The scattering length of the potential (6 + r³)e^(−r) in the s wave, bounded by its Born series

In the continuum in three dimensions, H = −∇² + g v(r) (ħ = 1, mass ½), with v(r) = (6 + r³)e^(−r). At zero energy and ℓ = 0 the radial function R approaches 1 − a/r. How tightly do N Born terms confine a at g = 0.5 and g = −0.041, and what changes with v multiplied by e^(−r)?

Bounds are rounded outwards (lower ones down, upper ones up), as is the limit on the eigenvalues x, but coefficients in formulas go to the nearest. Percentages, except shares of μ, come from the printed numbers.

Expand r R = Σ(−g)ⁿfₙ from the free solution f₀ = r. Later orders are bounded and solve −fₙ₊₁″ = v fₙ with fₙ₊₁(0) = 0. Then a = m₀g − m₁g² + m₂g³ − …, with mₙ = fₙ₊₁(∞).

v f₀ = (6r + r⁴)e^(−r)
f₁ = 132 − (132 + 102r + 36r² + 8r³ + r⁴)e^(−r)
m₀ = 132
v f₁ = (792 + 132r³)e^(−r) − (792 + 612r + 216r² + 180r³ + 108r⁴ + 36r⁵ + 8r⁶ + r⁷)e^(−2r)
f₂ = 11007/4 − (3960 + 2376r + 792r² + 132r³)e^(−r) + (4833/4 + 24525r/16 + 8361r²/8 + 3789r³/8 + 573r⁴/4 + 231r⁵/8 + 15r⁶/4 + r⁷/4)e^(−2r)
m₁ = 11007/4 = 2751.75
m₂ = 791132965/13122, m₃ ≈ 1328481, m₄ ≈ 2.929563×10⁷, m₅ ≈ 6.461010×10⁸, m₆ ≈ 1.424969×10¹⁰

These are moments of a positive measure μ on the eigenvalues x of the Birman–Schwinger kernel K = √v (−∇²)⁻¹ √v, and a = ∫ g dμ/(1 + gx). Here Tr K = 30 and Tr K² = 4005/8 = 500.625, which exceeds each x², so 0 < x < 1/0.044. For g > −0.044, Jensen's inequality for dμ shows that 132g/(1 + 3669g/176) is below a for repulsion and above it for attraction. For x dμ it gives a ≤ 132g − (11007g²/4)/(1 + 21.9099g). For (1 − 0.044x)dμ, whose mean is (m₁ − 0.044m₂)/(m₀ − 0.044m₁) ≈ 9.06020, it gives a ≥ 18.1641g/(1 + 9.06020g) + 113.836g/(1 + 250g/11). With m₀m₂ − m₁² = 13514898517/34992, m₀m₃ − m₁m₂ ≈ 9454900 and m₁m₃ − m₂² ≈ 2.0694×10⁷, the two-point Gauss rule sharpens the first formula to (132g + 479.626g²)/(1 + 24.4801g + 53.5803g²). Decimals are shown rounded, while these formulas, the Born sums and the bounds use unrounded ones. The tables use such rules for N moments, fixing nodes at the ends of the range as needed (Radau, Lobatto), and gaps are relative to a as found by direct integration.

At g = 0.5 the series diverges, its radius being below m₀/m₁ ≈ 0.04797:
N | Born sum | lower | upper | gap
1 | 66.00 | 5.33 | 66.0 | 853%
2 | −621.9 | 5.77 | 10.36 | 65%
3 | 6914 | 6.24 | 8.46 | 31%
4 | −76120 | 6.97 | 8.15 | 17%
5 | 839400 | 6.99 | 7.160 | 2.4%
6 | −9256000 | 7.1050 | 7.153 | 0.68%
7 | 1.021×10⁸ | 7.1055 | 7.1114 | 0.083%
Direct integration (uncertified) gives 7.1103, so the upper bound has 88% of the slack at N = 4.

At g = −0.041 the sector has no bound state, since 0.041 < 0.044:
N | Born sum | lower | upper | gap
1 | −5.412 | −79.4 | −5.4 | 139%
2 | −10.04 | −73.3 | −37.2 | 68%
3 | −14.19 | −69.7 | −50.8 | 35%
4 | −17.95 | −63.8 | −53.317 | 20%
5 | −21.34 | −54.31 | −53.3916 | 1.7%
6 | −24.41 | −53.437 | −53.394848 | 0.079%
7 | −27.19 | −53.39562 | −53.3949022 | 0.0013%
Direct integration (uncertified) gives −53.3949034, so the four-term sum misses by 66% and the Gauss rule by 0.15%.

With v multiplied by e^(−r):
v f₀ = (6r + r⁴)e^(−2r)
f₁ = 27/8 − (27/8 + 9r/2 + 9r²/4 + r³ + r⁴/4)e^(−2r)
m₀ = 27/8 = 3.375
v f₁ = (81/4 + 27r³/8)e^(−2r) − (81/4 + 27r + 27r²/2 + 75r³/8 + 6r⁴ + 9r⁵/4 + r⁶ + r⁷/4)e^(−4r)
f₂ = 37341/8192 − (243/32 + 243r/64 + 81r²/32 + 27r³/32)e^(−2r) + (24867/8192 + 73413r/16384 + 15417r²/4096 + 5301r³/2048 + 657r⁴/512 + 231r⁵/512 + 15r⁶/128 + r⁷/64)e^(−4r)
m₁ = 37341/8192 ≈ 4.558228
m₂ ≈ 6.740723, m₃ ≈ 10.11678
Now Tr K = 9/4 = 2.25 and Tr K² = 19629/8192 ≈ 2.3961, so 0 < x < 1/0.64. For g > −0.64, 0.695000g/(1 + 0.533421g) + 2.68000g/(1 + 25g/16) ≤ a ≤ 27g/8 − (37341g²/8192)/(1 + 1.47880g). At g = 0.5 that is 1.0266 ≤ a ≤ 1.0324, around the integrated 1.029693, a gap of 0.56% instead of 31%. The Gauss rule (27g/8 + 1.29070g²)/(1 + 1.73302g + 0.343335g²) gives a ≥ 1.029622. Numerically, the largest x is 1/0.6639 instead of 1/0.04534, and its share of μ 88% instead of 94%.